Local energies of the domain-wall-conserving Ising chain

Each site n ∈ ℤ has a spin ½, with Pauli matrices Xₙ, Yₙ, Zₙ, and

H = Σₙ [−Xₙ + ZₙXₙ₊₁Zₙ₊₂ + 2 ZₙZₙ₊₁ − Zₙ].

Bound the ground-state energy per site, e, by Barta's inequality with Jastrow functions.

Bounds are rounded outwards (lower ones down, upper ones and ⟨H⟩ up), but a fraction's decimal after ≈ is rounded to the nearest. Gaps come from the printed bounds.

No off-diagonal element in the z basis is positive. The ground state is then nonnegative, so for any ψ > 0, e is an average of the local energy Hψ/ψ per site over configurations, and at least its minimum.

For ψ = 1 the local energy is 1 on the repeated pattern ↑, 3 on ↓, −2 on ↑↓, −7/3 on ↑↑↓ and −5/3 on ↑↓↓, and a search of all patterns finds nothing lower than −7/3 ≈ −2.3333.

For ψ = Πₙ u^((1/2) Zₙ), lowering Zₙ multiplies ψ by u⁻¹.

pattern | local energy | at u = 5/4
↑ | 1 | 1.0000
↓ | 3 | 3.0000
↑↓ | −2 | −2.0000
↑↑↓ | −1 − (4/3)u⁻¹ | −2.0667
↑↑↓↓ | −u⁻¹ − u | −2.0500

Each piece of the local energy depends on at most three consecutive spins, so a configuration is a path through overlapping words, and the lowest is a cycle. The table shows a few, including the lowest from a search of them all, the pattern ↑↑↓, so e ≥ −31/15 ≈ −2.0667. In units of 1/30, the pieces that depend on a word's last spin and on none later add up to 30 on ↑↑↑, −78 on ↑↑↓, −90 on ↑↓↑, 15 on ↑↓↓, −18 on ↓↑↑, −30 on ↓↑↓, −165 on ↓↓↑, 90 on ↓↓↓. With V equal to −44 on ↑↑, −28 on ↑↓, 0 on ↓↑, −103 on ↓↓, adding V(word without its first spin) − V(word without its last) brings each to −62 or more.

A matrix-product state of bond dimension 32 gives e ≤ −2.006. Each row below optimizes one factor for every product of z components of its type. The factors printed above were simplified, so a row of the same type can do better. A gap is the distance to −2.006 as a fraction of |e| ≈ 2.006.

products | factors | e ≥ | gap | some lowest patterns | ⟨H⟩ in ψ | time
one site | 1 | −2.056 | 2.5% | ↑↑↓, ↑↑↓↓ | −1.045 | 0.01 s
pairs, distance ≤ 1 | 2 | −2.056 | 2.5% | ↑↑↓, ↑↑↓↓ | −1.045 | 0.01 s
pairs, distance ≤ 2 | 3 | −2.042 | 1.8% | ↑↑↓, ↑↓↓, ↑↑↓↓ | −1.043 | 0.01 s
pairs, distance ≤ 3 | 4 | −2.030 | 1.2% | ↑↑↓, ↑↑↓↑↓, ↑↑↓↑↓↓ | −1.048 | 0.01 s
pairs, distance ≤ 4 | 5 | −2.025 | 0.95% | ↑↑↓↓, ↑↑↓↑↓, ↑↓↑↓↓ | −1.050 | 0.02 s
pairs, distance ≤ 5 | 6 | −2.020 | 0.70% | ↑↑↓↑↓, ↑↑↓↑↑↓↓, ↑↑↓↑↓↑↓ | −1.057 | 0.03 s
pairs, distance ≤ 6 | 7 | −2.018 | 0.60% | ↑↑↓↑↑↓↓, ↑↑↓↑↓↑↓, ↑↓↑↓↑↓↓ | not computed | 0.08 s
degree ≤ 4, distance ≤ 4 | 15 | −2.025 | 0.95% | ↑↑↓↑↓, ↑↓↑↓↓, ↑↑↓↑↑↓↑↓ | −1.026 | 0.08 s
degree ≤ 4, distance ≤ 5 | 26 | −2.020 | 0.70% | ↑↑↓↑↓, ↑↑↓↑↑↓↓, ↑↑↓↑↓↑↓ | −1.023 | 0.2 s

So local energies and that state give −2.018 ≤ e ≤ −2.006. The lower bound comes from the optimized factors of the row “pairs, distance ≤ 6”, by a separate certificate that is not printed. For comparison, locally translation-invariant density matrices on six spins give e ≥ −2.020 (0.2 s).